Exactly solvable pieces for the spin-2 Heisenberg model on the three-dimensional Lieb lattice

Spins 2 sit on the infinite three-dimensional Lieb lattice (a simple cubic lattice with an extra site on every bond). Its 3D cell has four sites (A, B1 to B3), and B1(0,1,0) is B1 shifted by (0,1,0) cells. Each cell's six bonds are equivalent, with J = 1: A–B1, A–B1(0,1,0), A–B2, A–B2(0,0,1), A–B3, A–B3(−1,0,0).
H = Σ J Sᵢ·Sⱼ counts each bond once, with ħ = 1. Bound the ground-state energy per site, e.

Decimal bounds are rounded outwards (lower ones down, upper ones up). Gaps and percentages come from the printed numbers.

Let c be the mean of ⟨S·S⟩ over the bonds. There are 3/2 bonds per site, so e = (3/2)c. An operator inequality on a small piece, averaged over its symmetry copies, constrains c in any state. Minimizing e under such constraints gives a lower bound. A piece's sites are numbered as listed, and a sum of spins shares its letter with its quantum number.

Single bonds allow −6 ≤ c ≤ 4, so e ≥ −9, with the optimum c = −6.

Stars.
(a) On the six-arm star {A, B1, B2, B3, B1(0,1,0), B2(0,0,1), B3(−1,0,0)}, K = S₂+…+S₇ and T = S₁+K give S₁·K = (1/2)T(T+1) − (1/2)K(K+1) − 3, with minimum −26 at (K, T) = (12, 10) (next −24 at (11, 9), then −22 at (10, 8)). Its six bonds give 6c ≥ −26, which the last optimum's −36 violates.
By (a), e = (1/4)(6c) ≥ −13/2, now at c = −13/3.

Trial states give upper bounds.
Put B1, B2 and B3 down and A up in every cell. Then 6 of 6 bonds are antiparallel, so c = −4 and e ≤ −6.
On each antiparallel bond, with i up and j down, now apply exp(−2iθ SˣᵢSʸⱼ), and write s = sin θ, u = cos θ. These gates commute, and a partner of spin S shortens a site's mean spin by u^(2S). Summing 2S over a site's partners gives m = 24 (A) and 8 (B1, B2, B3). With g = uᵐ⁻¹, a gated bond's ⟨S·S⟩ is multiplied by gᵢgⱼ + s(gᵢ + gⱼ):
  c = −4u³⁰ − 4su⁷ − 4su²³
At s = 0.06, c ≈ −4.256598 and e ≤ −6.3848.

Each row keeps the pieces above it, except in the last column. Gaps run from the exact fractions above to the −6.3848 of the gated state, relative to its magnitude.
pieces added | inequalities kept for these pieces (the strongest for each left side) | e ≥ | gap | e ≥ from these and single bonds
single bonds | 2 | −9.0000 | 41% | −9.0000
stars | 1 | −6.5000 | 1.8% | −6.5000

So −6.5000 ≤ e ≤ −6.3848.